Hydrogen in a lens-shaped cavity

Hard paraboloids keep an electron to r + z < 2 and r − z < 12, with H = −½∇² − 1/r, in atomic units. Enclose E, the lowest level with L_z = 2, in the 3D continuum.

Bounds are rounded outwards (lower ones down, upper ones up), as are the least and greatest ratios before they are added. Gaps come from the printed numbers.

The cavity runs from z = −6 to 1, so the free atom gives E ≥ −1/18. The ball of radius 1 about the nucleus fits inside, so a local-energy bound in it gives E ≤ 14.97. The ball of radius 7 contains the cavity, so a local-energy bound in it gives E ≥ 0.09658.

With ξ = r + z, η = r − z and ψ = (x + iy)² f(ξ)g(η), r(H − ε)ψ/ψ = α(ξ) + β(η) − 1, where
  αf = −ξf″ − 3f′ − ½εξf,
  βg = −ηg″ − 3g′ − ½εηg.
For positive f and g that vanish at the wall, min α + min β ≥ 1 proves E ≥ ε, and max α + max β ≤ 1 proves E ≤ ε, since (H − ε)ψ/ψ then has one sign (Barta). Put ξ = 2t in f and η = 12t in g, with derivatives in t from now on. When a quotient's numerator and denominator are expanded in t^j(1 − t)^(n − j), it is a weighted mean of the ratios of their coefficients.

At ε = 0.7:
  αf = −½t f″ − 1.5f′ − 0.7t f, and a finite α needs f″(1) = −3f′(1),
  f = (1 − t)(13 − 12t + 3t²) = 13 − 25t + 15t² − 3t³,
  α = (37.5 − 31.6t + 8.4t² − 2.1t³)/(13 − 12t + 3t²),
  with ratios 37.5/13 ≈ 2.885, 80.9/27 ≈ 2.996, 57.7/18 ≈ 3.206, 12.2/4 ≈ 3.050.
  6βg = −0.5t g″ − 1.5g′ − 25.2t g, and a finite β needs g″(1) = −3g′(1),
  g = (1 − t)(1 + 7t + 15t² + 6t³ − 38t⁴ + 17t⁵) = 1 + 6t + 8t² − 9t³ − 44t⁴ + 55t⁵ − 17t⁶,
  β = (−9 − 66.2t − 149.9t² + 176.5t³ − 559.2t⁴ + 957.6t⁵ − 428.4t⁶)/[6(1 + 7t + 15t² + 6t³ − 38t⁴ + 17t⁵)],
  with ratios −9/6 ≈ −1.500, −120.2/78 ≈ −1.541, −615.9/390 ≈ −1.579, −1265.1/936 ≈ −1.352, −1726.1/930 ≈ −1.856, −615.9/360 ≈ −1.711, −78.6/48 ≈ −1.638.
Since 2.88 − 1.86 > 1, E ≥ 0.7.

At ε = 0.9:
  αf = −½t f″ − 1.5f′ − 0.9t f,
  f = (1 − t)(7 − 7t + 2t²) = 7 − 14t + 9t² − 2t³,
  α = (21 − 21.3t + 6.3t² − 1.8t³)/(7 − 7t + 2t²),
  with ratios 21/7 ≈ 3.000, 41.7/14 ≈ 2.979, 26.7/9 ≈ 2.967, 4.2/2 ≈ 2.100.
  12βg = −t g″ − 3g′ − 64.8t g,
  g = (1 − t)(1 + 10t + 32t² + 22t³ − 40t⁴ − 35t⁵ + 28t⁶) = 1 + 9t + 22t² − 10t³ − 62t⁴ + 5t⁵ + 63t⁶ − 28t⁷,
  β = (−27 − 267.8t − 701t² − 638.6t³ − 165.6t⁴ + 828t⁵ + 2268t⁶ − 1814.4t⁷)/[12(1 + 10t + 32t² + 22t³ − 40t⁴ − 35t⁵ + 28t⁶)],
  with ratios −27/12 ≈ −2.250, −456.8/204 ≈ −2.239, −2874.8/1356 ≈ −2.120, −9105.6/4404 ≈ −2.068, −16031/7236 ≈ −2.215, −15094.4/5616 ≈ −2.688, −4428/1836 ≈ −2.412, −518.4/216 ≈ −2.400.
Since 3.00 − 2.06 < 1, E ≤ 0.9.

Polynomials fitted to flatten α and β do better, and are checked exactly. Numerical solutions guide the fits and each ε. The ranges are taken at ε ≈ E, and gaps are relative to the rise 0.843 above the free level. Degrees 2 and 3 gave no enclosure.
degree | range of α | range of β | lower | upper | relative gap | seconds
4 | 0.014 | 0.81 | 0.75 | 0.96 | 0.25 | 0.1
6 | 4.2e-6 | 0.060 | 0.780 | 0.797 | 0.020 | 0.2
8 | 5.6e-8 | 0.0055 | 0.7871 | 0.7885 | 0.0017 | 0.2
11 | 1.4e-12 | 3.1e-5 | 0.7878024 | 0.7878101 | 9.1e-6 | 0.2
15 | 6.1e-14 | 4.1e-9 | 0.7878063037 | 0.7878063048 | 1.3e-9 | 0.2
α and β approach the separation constants 2.971 and −1.971 (uncertified).

Varying the limit on r + z:
limit on r + z | lower | upper
1.4 | 1.153746 | 1.153747
1.8 | 0.884680 | 0.884681
2 | 0.787806 | 0.787807
2.8 | 0.530224 | 0.530225